Diamagnetism and the Landau bound combined

(a) A particle in the plane has H = Π² + V, where Π = p − A and ħ = 2m = 1. The field curl A is B = 3r, and V = 2r⁴ − r². Enclose its lowest energy E₀ over all angular momenta.
(b) As in (a), with B = 9r/2.
(c) As in (a), with B = 6r.

Bounds are rounded outwards (lower ones down, upper ones up). Gaps and percentages come from the rounded numbers as printed.

(a) As [Π₁, Π₂] = iB, Π² − B is a square. By the diamagnetic inequality also Π² ≥ div W − W² for any radial field W, with div W = W′ + W/r. Mixing them in shares θ and 1 − θ gives H ≥ U = V + θB + (1 − θ)(div W − W²).

θ = 1 has U = 2r⁴ − r² + 3r, and
  U = r(r − 1)²(2r + 3) + r³ + 3r² ≥ 0
so E₀ ≥ 0.

θ = 0 with W = 4r²/3 + 5/12 has
  U = 2r⁴ − r² + (−16r⁴/9 − 10r²/9 + 4r − 25/144 + 5/(12r)) = 2r⁴/9 − 19r²/9 + 4r − 25/144 + 5/(12r)
  r(U − 301/144) = 2r⁵/9 − 19r³/9 + 4r² − 163r/72 + 5/12 = (r − 3/2)²[(2/9)r(r − 1/2)² + (8/9)(r − 3/8)² + 19/1512] + (100/189)(r − 9/20)² ≥ 0
so E₀ ≥ 301/144 > 2.09.

θ = 1/4 with W = 3r²/5 + 7r/5 has
  U = 2r⁴ − r² + (1/4)·3r + (3/4)(−9r⁴/25 − 42r³/25 − 49r²/25 + 9r/5 + 14/5) = 173r⁴/100 − 63r³/50 − 247r²/100 + 21r/10 + 21/10
  U − 21/10 = 173r⁴/100 − 63r³/50 − 247r²/100 + 21r/10 = r(r − 1)²(173r/100 + 21/10) + r³/10 ≥ 0
so E₀ ≥ 21/10 = 2.1.

Upper bound. Take A azimuthal, of size r². Radial states see the potential 3r⁴ − r². The state ψ = e^(−ar²/2) has ⟨rⁿ⁺²⟩/⟨rⁿ⟩ = (n + 2)/(2a), and kinetic energy a. So ⟨H⟩ = a + 6/a² − 1/a, which has a minimum near a = 2.14, and a = 2 gives E₀ ≤ 2 + 3/2 − 1/2 = 3.

So 2.10 ≤ E₀ ≤ 3.00, a gap of 35% of ⟨Π²⟩ (2.54). Numerically (uncertified) E₀ ≈ 2.913. On the same scale the lower bounds 0.00, 2.09 and 2.10 miss it by 115%, 32% and 32%, and the upper by 3.4%.

(b) θ = 1 has U = 2r⁴ − r² + 9r/2, and
  U = r(r − 1)²(2r + 4) + 5r² + r/2 ≥ 0
so E₀ ≥ 0.

θ = 0 with W = 5r²/4 + 1/2 has
  U = 2r⁴ − r² + (−25r⁴/16 − 5r²/4 + 15r/4 − 1/4 + 1/(2r)) = 7r⁴/16 − 9r²/4 + 15r/4 − 1/4 + 1/(2r)
  r(U − 2) = 7r⁵/16 − 9r³/4 + 15r²/4 − 9r/4 + 1/2 = (r − 2/3)²[(r − 1)²(7r/16 + 9/8) + r²/3 + r/8] + r³/48 + 25r²/216 ≥ 0
so E₀ ≥ 2.

θ = 1/2 with W = 5r/2 has
  U = 2r⁴ − r² + (1/2)(9r/2) + (1/2)(5 − 25r²/4) = 2r⁴ − 33r²/8 + 9r/4 + 5/2
  U − 2135/864 = 2r⁴ − 33r²/8 + 9r/4 + 25/864 = (r − 5/6)²(2r² + 10r/3 + 1/24) + r/216 ≥ 0
so E₀ ≥ 2135/864 > 2.47.

Upper bound. Take A azimuthal, of size 3r²/2. Radial states see the potential 17r⁴/4 − r². The state ψ = e^(−ar²/2) has ⟨rⁿ⁺²⟩/⟨rⁿ⟩ = (n + 2)/(2a), and kinetic energy a. So ⟨H⟩ = a + 17/(2a²) − 1/a, which has a minimum near a = 2.44, and a = 5/2 gives E₀ ≤ 5/2 + 34/25 − 2/5 = 173/50 = 3.46.

So 2.47 ≤ E₀ ≤ 3.46, a gap of 31% of ⟨Π²⟩ (3.15). Numerically (uncertified) E₀ ≈ 3.384. On the same scale the lower bounds 0.00, 2.00 and 2.47 miss it by 107%, 44% and 29%, and the upper by 2.4%.

(c) θ = 1 has U = 2r⁴ − r² + 6r, and
  U = r(r − 1)²(2r + 4) + 5r² + 2r ≥ 0
so E₀ ≥ 0.

θ = 0 with W = 4r²/3 + 1/3 has
  U = 2r⁴ − r² + (−16r⁴/9 − 8r²/9 + 4r − 1/9 + 1/(3r)) = 2r⁴/9 − 17r²/9 + 4r − 1/9 + 1/(3r)
  r(U − 2) = 2r⁵/9 − 17r³/9 + 4r² − 19r/9 + 1/3 = (r − 1/3)²[(r − 2)²(2r/9 + 31/48) + (169/432)(r − 2/13)²] + (44/243)(r − 1/2)² ≥ 0
so E₀ ≥ 2.

θ = 2/3 with W = 3r + 1/3 has
  U = 2r⁴ − r² + (2/3)·6r + (1/3)(−9r² − 2r + 53/9 + 1/(3r)) = 2r⁴ − 4r² + 10r/3 + 53/27 + 1/(9r)
  r(U − 26/9) = 2r⁵ − 4r³ + 10r²/3 − 25r/27 + 1/9 = (r − 2/3)²[(16/9)(r − 3/8)² + 2r³ + 8r²/9] + 13r²/108 ≥ 0
so E₀ ≥ 26/9 > 2.88.

Upper bound. Take A azimuthal, of size 2r². Radial states see the potential 6r⁴ − r². The state ψ = e^(−ar²/2) has ⟨rⁿ⁺²⟩/⟨rⁿ⟩ = (n + 2)/(2a), and kinetic energy a. So ⟨H⟩ = a + 12/a² − 1/a, which has a minimum near a = 2.77, and a = 3 gives E₀ ≤ 3 + 4/3 − 1/3 = 4.

So 2.88 ≤ E₀ ≤ 4.00, a gap of 30% of ⟨Π²⟩ (3.75). Numerically (uncertified) E₀ ≈ 3.894. On the same scale the lower bounds 0.00, 2.00 and 2.88 miss it by 104%, 51% and 27%, and the upper by 2.8%.